Three electrons on a ring with a well

Three electrons (ħ = m = 1) move in the continuum on a ring of circumference 10, with −5 ≤ x ≤ 5, in the potential v(x) = −χ[−0.25, 0.25], where χ is 1 on its interval and 0 elsewhere. They have the softened Coulomb repulsion w(r) = 1/√(r² + 0.25) along the chord r = (10/π)|sin(πΔx/10)|. E is the lowest doublet without flux. What does a flux Φ of half a quantum do?

Bounds, including those on w and one-electron levels, are rounded outwards (lower ones down, upper ones up). Tabulated gaps come from the printed numbers.

The lowest one-electron levels are:
Φ | orbital | free wavenumber | energy to first order in v | certified at least
0 | 1 | 0 | 0 − 0.050 | −0.112
0 | 2, 3 | ±(1/5)π | 0.197 − 0.050 ± 0.049 | 0.112, 0.196
0 | 4, 5 | ±(2/5)π | 0.790 − 0.050 ± 0.047 | 0.701, 0.786
½ | 1, 2 | ±(1/10)π | 0.049 − 0.050 ± 0.050 | −0.103, 0.049
½ | 3, 4 | ±(3/10)π | 0.444 − 0.050 ± 0.048 | 0.355, 0.442
Dropping w gives E ≥ −2 × 0.112 + 0.112 = −0.112, and w ≥ w(10/π) ≥ 0.310 for each of three pairs raises that to 0.818.

A preliminary trial state gives E ≤ 1.43. Bazley's inequality w ≥ P[P(w + c)⁻¹P]⁻¹P − c holds for any projection P and shift c > 0. If P keeps the orbital products with energy under the cutoff 1.43 + 3c, all others stay at or above 1.43, and a finite matrix gives the bound. Projected singly, the pairs in the orbitals (1,1,2), even or odd under exchange, would trade means for harmonic means:
pair | number | ⟨w⟩ | 1/⟨1/(w + 0.1)⟩ − 0.1
(1,1) even | 1 | 0.893 | 0.658
(1,2) odd | 1.5 | 0.525 − 0.150 ≈ 0.375 | 0.359
(1,2) even | 0.5 | 0.525 + 0.150 ≈ 0.675 | 0.483
First order is about −0.112 + 0.893 + 1.5 × 0.375 + 0.5 × 0.675 ≈ 1.681. The cutoff 1.73 keeps 41 doublets and gives 1.406. The best trial state's main configurations in the first eight orbitals have these uncertified weights.
orbitals | energy | in that matrix's lowest state | in the best trial state
(1,1,2) | −2 × 0.112 + 0.112 = −0.112 | 0.6354 | 0.6004
(1,2,2) | −0.112 + 2 × 0.112 = 0.112 | 0.1749 | 0.1874
(1,3,3) | −0.112 + 2 × 0.196 = 0.280 | 0.0562 | 0.0595
(2,3,3) | 0.112 + 2 × 0.196 = 0.504 | 0.0530 | 0.0549
(1,2,4) | −0.112 + 0.112 + 0.701 = 0.701 | 0.0408 | 0.0470
(1,3,5) | −0.112 + 0.196 + 0.786 = 0.870 | 0.0249 | 0.0303
(1,1,4) | −2 × 0.112 + 0.701 = 0.477 | 0.0050 | 0.0052
all others | – | 0.0098 | 0.0153

Rayleigh–Ritz gives upper bounds, and gaps are relative to w's effect, 1.53.
c | cutoff | states | lower | upper | gap | time
0.1 | 1.73 | 41 | 1.406 | 1.427 | 1.4% | 40 ms
0.7 | 3.53 | 112 | 1.4159 | 1.4206 | 0.31% | 40 ms
2 | 7.43 | 335 | 1.41849 | 1.41934 | 0.056% | 0.11 s
5 | 16.43 | 1066 | 1.41900 | 1.41914 | 0.0092% | 0.74 s
At the fixed cutoff 7.43, c = 0.1 gives 1.41711, c = 1 gives 1.41810, c = 2 gives 1.41849 and c = 2.2 gives only the omitted states' 7.43 − 3 × 2.2 = 0.83. Altogether 1.41900 ≤ E ≤ 1.41914. Even without w, the enclosures of the orbital energies would leave a gap of 6.8×10⁻⁵.

The same method encloses the other states.
state | bound without w | main orbitals and weight | lower | upper | minus E
lowest quartet at Φ = 0 | 0.196 | (1,2,3), 98% | 1.445124 | 1.445167 | [0.025984, 0.026167]
lowest doublet at Φ = ½ | −0.157 | (1,1,2), 66% | 1.37840 | 1.37854 | [−0.04074, −0.04046]
lowest quartet at Φ = ½ | 0.301 | (1,2,3), 99% | 1.538008 | 1.538058 | [0.118868, 0.119058]
The flux lowers the ground state by between 0.04046 and 0.04074. The ground state is a doublet at both fluxes.

Other repulsions give:
w | ground state at Φ = 0 | at Φ = ½ | shift
0.1/√(r² + 0.25) | doublet [0.06601, 0.06612] | doublet [0.02197, 0.02208] | [−0.04415, −0.04393]
0.25/√(r² + 0.25) | doublet [0.31964, 0.31988] | doublet [0.27725, 0.27749] | [−0.04263, −0.04215]
0.5/√(r² + 0.25) | doublet [0.71382, 0.71425] | doublet [0.67209, 0.67251] | [−0.04216, −0.04131]
1.5/√(r² + 0.25) | quartet [2.05436, 2.05445] | doublet [2.02493, 2.02518] | [−0.02952, −0.02918]